Vibrational levels v = 0 to 4 of ²⁰⁸Pb¹²C

The ³Σ⁻ state of ²⁰⁸Pb¹²C, not rotating and with electron spin ignored, is modelled in cm⁻¹ on the whole line by

H = −2.511 d²/dx² + V, V = 31610y² − 700y³ + 1600y⁴ + 300y⁵ + 600y⁶, y = 1 − e⁻ˣ < 1.

Here x = 1.3(r − 2.196) for a bond length r in Å, and the reduced mass 11.345 u gives the kinetic coefficient K = 2.511. V was fitted to B3LYP/def2-TZVPP energies from 1.94 to 2.60 Å (rms error 0.3 cm⁻¹ about its unrounded minimum) and made to keep a single well outside that range; the rounded numbers define H.

Enclose the eigenvalues E₀ < … < E₄. Could a single Morse curve have these 5 levels? All claims are about this model, not about experiment.

Bounds, including derived ones and any figure marked "at least", are rounded outwards (lower ones down, upper ones up). Unless stated otherwise, widths and differences come from the printed numbers.

A lower bound on E₄ from a trial function needs one on E₅ first. The Morse curve M = 31700(y − 0.0005)² − 4 lies under V, since V − M ≈ 3.992 + 31.7y − 90y² − 700y³ + 1600y⁴ + 300y⁵ + 600y⁶ is never negative for y ≤ 1 (Sturm's theorem). Its levels, 563.9827(v + ½) − 2.511(v + ½)² − 4, are lower bounds by the min–max principle: E₀ ≥ 277.3, E₁ ≥ 836.3, E₂ ≥ 1390.2, E₃ ≥ 1939.1, E₄ ≥ 2483.0 and E₅ ≥ 3021.9.

As trial functions take φ_v = exp(−(111.84 − v)x − 112.4e⁻ˣ) L_v^(223.68 − 2v)(224.8e⁻ˣ), with L a Laguerre polynomial. They are the eigenfunctions of a Morse curve close to 31723(y − 0.000534)², and their mean energies ε and variances σ² are rational. Kato's inequalities, ε − σ²/(β − ε) ≤ E_v ≤ ε + σ²/(ε − α) for E_(v−1) ≤ α < ε < β ≤ E_(v+1), pass each level's best bound so far to its neighbour. Going down, the first step is 2487.04083 − 14.280/(3021.9 − 2487.04083) for E₄. Going up from E₀ ≤ 281.1897, the first step is 839.84017 + 5.7867/558.65047 for E₁.

v | ε | σ² | lower | upper
0 | 281.18963 | 3.076 | 281.1841 | 281.1897
1 | 839.84017 | 5.7867 | 839.8297 | 839.8506
2 | 1393.69419 | 5.6471 | 1393.6839 | 1393.7044
3 | 1942.75880 | 7.1021 | 1942.7457 | 1942.7718
4 | 2487.04083 | 14.280 | 2487.0141 | 2487.0671

Lehmann's method uses all functions at once: if (H − λ)(H − 3021.9) is negative on a j-dimensional space, at least j levels lie between λ and 3021.9, and as at most 5 lie below that, E_(5−j) > λ. Take exp(−(107.84 + k)x − 112.4e⁻ˣ) for k = 0, …, N − 1, which span φ₀ to φ₄ at N = 5. With Ritz values from above, the widths, in parts per million of the fundamental (558.7 cm⁻¹), are as follows. The first row is the table above, and the others are taken before rounding. Only the first row's time includes optimizing the exponents.

functions | E₀ | E₁ | E₂ | E₃ | E₄ | time
one each | 10 | 37 | 37 | 47 | 95 | 600 ms
N = 5 | 0.013 | 0.44 | 2.9 | 9.7 | 44 | 7 ms
N = 9 | <0.001 | <0.001 | <0.001 | <0.001 | 0.15 | 10 ms
N = 13 | <0.001 | <0.001 | <0.001 | <0.001 | <0.001 | 10 ms

Combining the same 5 functions divides the width by 770 for E₀, and by 2.2 for E₄. For v = 1 and 2, ε is provably below E_v (by up to 0.0011), so the mean alone would have been a false upper bound. The best of these enclosures for ²⁰⁸Pb¹²C, rounded outwards, are:

v | E_v | E_v − 2E_(v−1) + E_(v−2)
0 | [281.18475, 281.18476] | –
1 | [839.84033, 839.84034] | –
2 | [1393.69529, 1393.69530] | [−4.80064, −4.80060]
3 | [1942.75694, 1942.75695] | [−4.79333, −4.79329]
4 | [2487.03228, 2487.03229] | [−4.78633, −4.78629]

A Morse spectrum has equal second differences, so these levels are not one. Extrapolating it from the lowest three gives 6E₂ − 8E₁ + 3E₀ for v = 4. That lies in [2487.00327, 2487.00344], and is too low by at least 0.028 cm⁻¹.

Gaps and ratios use the printed bounds unless stated. Intermediate decimals and uncertified values are each rounded from full precision.